Particular solutions in a convex pentagon

The vertices are A(0, 0), B(4, 3), C(6, 5), D(3, 6) and E(1, 5), anticlockwise. Enclose the lowest eigenvalues of the continuum −∇² with hard walls.

Bounds are rounded outwards (lower ones down, upper ones up), and the relative error ε is rounded up.

In polar coordinates about a corner, with θ = 0 on the next side and continuous across the polygon, write [ν] = J_ν(1.21r) sin νθ. If ν is a multiple of 180°/angle, this vanishes on both adjacent sides. The sum u of the terms below solves −∇²u = 1.21²u exactly, and is fitted to be small on the walls. Every fit starts from an accurate finite-element estimate of the level.

corner | angle | terms | r, θ at (2.5, 4) | value there
A | 41.82° | −5.45[4.304] | 4.717, 21.1° | −2.1300
B | 171.87° | −0.05[1.047] − 0.47[2.095] + 0.64[3.142] − 0.33[4.189] + 1.5[5.237] | 1.803, 101.3° | −0.0018
C | 63.43° | 4.55[2.838] | 3.640, 34.4° | 1.9143
D | 135° | 1.33[4/3] − 0.62[8/3] + 0.91[4] + 3.63[16/3] | 2.062, 49.4° | 0.4495
E | 127.87° | 1.72[1.408] + 2.51[2.815] + 1.77[4.223] + 3.4[5.630] | 1.803, 67.6° | 0.7661

side | u at its midpoint, corner by corner | proved bound on its size along the side
AB | −0.063 − 1.634 + 1.669 = −0.028 | 0.042
BC | −0.0389 + 0.5552 − 0.5132 = 0.0031 | 0.012
CD | 0.7253 − 0.0619 − 0.6545 = 0.0089 | 0.0094
DE | −0.7279 − 0.1234 + 0.8654 = 0.0141 | 0.019
EA | 0.590 − 1.019 + 0.424 = −0.005 | 0.026

On the disc of radius 1.55 about (2.5, 4), the angular mean of u is 0.9981 J₀(1.21r), whose square integrates to 0.9981²π×1.55²(J₀² + J₁²), with J₀ = 0.2961 and J₁ = 0.5816 at the rim. So ‖u‖ ≥ 1.78. Then ε = (wall maximum)√area/‖u‖ ≤ 0.042√16/1.78 ≤ 0.095, and Moler–Payne puts a level between 1.21²/(1 ± ε), in [1.33, 1.62]. It is λ₁, since finite elements prove λ₂ ≥ 2.81. Longer sums, with the wavenumber refitted, give:

terms | relative error ε | lower | upper | time
16 | 0.050 | 1.40 | 1.56 | 0.2 s
24 | 0.0019 | 1.4818 | 1.4875 | 0.2 s
32 | 0.00014 | 1.48446 | 1.48488 | 0.2 s
40 | 1.6×10⁻⁵ | 1.484645 | 1.484693 | 0.3 s
48 | 3.0×10⁻⁶ | 1.4846643 | 1.4846733 | 0.3 s

With one corner left out and all 32 terms placed at the others, ε is 0.025 without D (ν = 4/3), 0.022 without E (ν = 1.408), 0.016 without B (ν = 1.047), 0.00023 without A (ν = 4.304) and 0.00011 without C (ν = 2.838).

Higher levels are enclosed in the same way, and numbered by finite-element bounds on their neighbours.

level | the one before ≤ | the next ≥ | ε, 48 terms | enclosure
2 | 1.49 | 4.12 | 4.7×10⁻⁶ | 2.840924 to 2.840952
3 | 2.85 | 4.84 | 1.4×10⁻⁵ | 4.17798 to 4.17810
4 | 4.18 | 5.92 | 1.4×10⁻⁵ | 4.91045 to 4.91060